Quantum Max Cut on a ring of 6 with a dangling site on each vertex

On 12 qubits, hᵢⱼ = (1 − SWAPᵢⱼ)/2 projects on a singlet. Bound the top eigenvalue λ of Σ hᵢⱼ over the 12 edges 1–2, 1–6, 1–7, 2–3, 2–8, 3–4, 3–9, 4–5, 4–10, 5–6, 5–11, 6–12.

Bounds are rounded outwards (lower ones down, upper ones up). Percentages come from the printed bounds, and the share of λ that the matching achieves is rounded down.

Any state's score bounds λ from below. A maximum cut, {1,3,5,8,10,12} | {2,4,6,7,9,11}, takes every edge, and scores 12/2 as a product state. Singlets on the matching 1–7, 2–8, 3–9, 4–10, 5–11, 6–12 leave 1/4 on the other edges, and score 6 + 6/4 = 7.5.

From above, a star of d edges has Σh ≤ (d+1)/2, so the positive parts of 2⟨h⟩ − 1 form a fractional matching. Its dual, yᵢ + yⱼ ≥ 1 with y = 1 on {1…6} (0 elsewhere), gives λ ≤ (12 + 6)/2 = 9.

Squares of Hermitian operators are nonnegative, and expand by h² = h and {hᵢⱼ, hᵢₖ} = (hᵢⱼ + hᵢₖ − hⱼₖ)/2. Images are under the 12 symmetries generated by (2 6)(3 5)(8 12)(9 11) and (1 2 3 4 5 6)(7 8 9 10 11 12).
  (9 − 3(h₁,₂ + h₁,₆) − 7h₁,₇)² = 81 − 30(h₁,₂ + h₁,₆) − 56h₁,₇ − 4.5h₂,₆ − 10.5(h₂,₇ + h₆,₇), weight 1, 6 images
  (10 − 3(h₁,₂ + h₁,₆) − 8h₁,₇)² = 100 − 34.5(h₁,₂ + h₁,₆) − 72h₁,₇ − 4.5h₂,₆ − 12(h₂,₇ + h₆,₇), weight 1, 6 images
The weighted sum is ≥ 0, with constant 6×81 + 6×100 = 1086. Dropping non-edges, each coefficient of −h should reach 129:
  1–2, 1–6, 2–3, 3–4, 4–5, 5–6: 2×30 + 2×34.5 = 129
  1–7, 2–8, 3–9, 4–10, 5–11, 6–12: 56 + 72 = 128, short by 1 each
Since h ≤ 1, λ ≤ (1086 + 6)/129 < 8.4652.

Diagonalization certifies 8.16255 ≤ λ ≤ 8.16256. Measured from the lower end, the stars are 10% off and these squares 3.7%. At level k of a hierarchy, a semidefinite program finds the best sum of squares of degree-k polynomials in Paulis or swaps:
  Pauli level 1 (10 moments): λ ≤ 12.0001, 47% off
  swap level 1 (160 moments): λ ≤ 8.1912, 0.35% off
  Pauli level 2 (160 moments, 0.2 s): λ ≤ 8.1759, 0.16% off
  swap level 1 plus products of two edges (333 moments, 0.3 s): λ ≤ 8.16342, 0.011% off

Uncertified ⟨h⟩ at swap level 1 (in brackets, the top eigenstate), for one edge of each symmetry class: 0.49 (0.48) on 1–2, 0.87 (0.88) on 1–7.

Total spin 6 scores 0. For each lower total spin S, the top eigenvalue, and its bound from swap level 1 with ⟨hS²⟩ = S(S+1)⟨h⟩ imposed:
  S = 5, irrep [11,1], dimension 12 − 1 = 11: x/2 ≈ 2.618, where x² − 6x + 4 = 0; bound 2.619
  S = 4, irrep [10,2], dimension 66 − 12 = 54: 4.883; bound 5.024
  S = 3, irrep [9,3], dimension 220 − 66 = 154: 6.370; bound 6.648
  S = 2, irrep [8,4], dimension 495 − 220 = 275: 7.171; bound 7.600
  S = 1, irrep [7,5], dimension 792 − 495 = 297: 7.736; bound 8.045
  S = 0, irrep [6,6], dimension 924 − 792 = 132: 8.163; bound 8.192
Only S = 0 has a bound reaching λ.

By the printed squares alone, the matching achieves 7.5/8.4652 ≥ 88.5% of λ.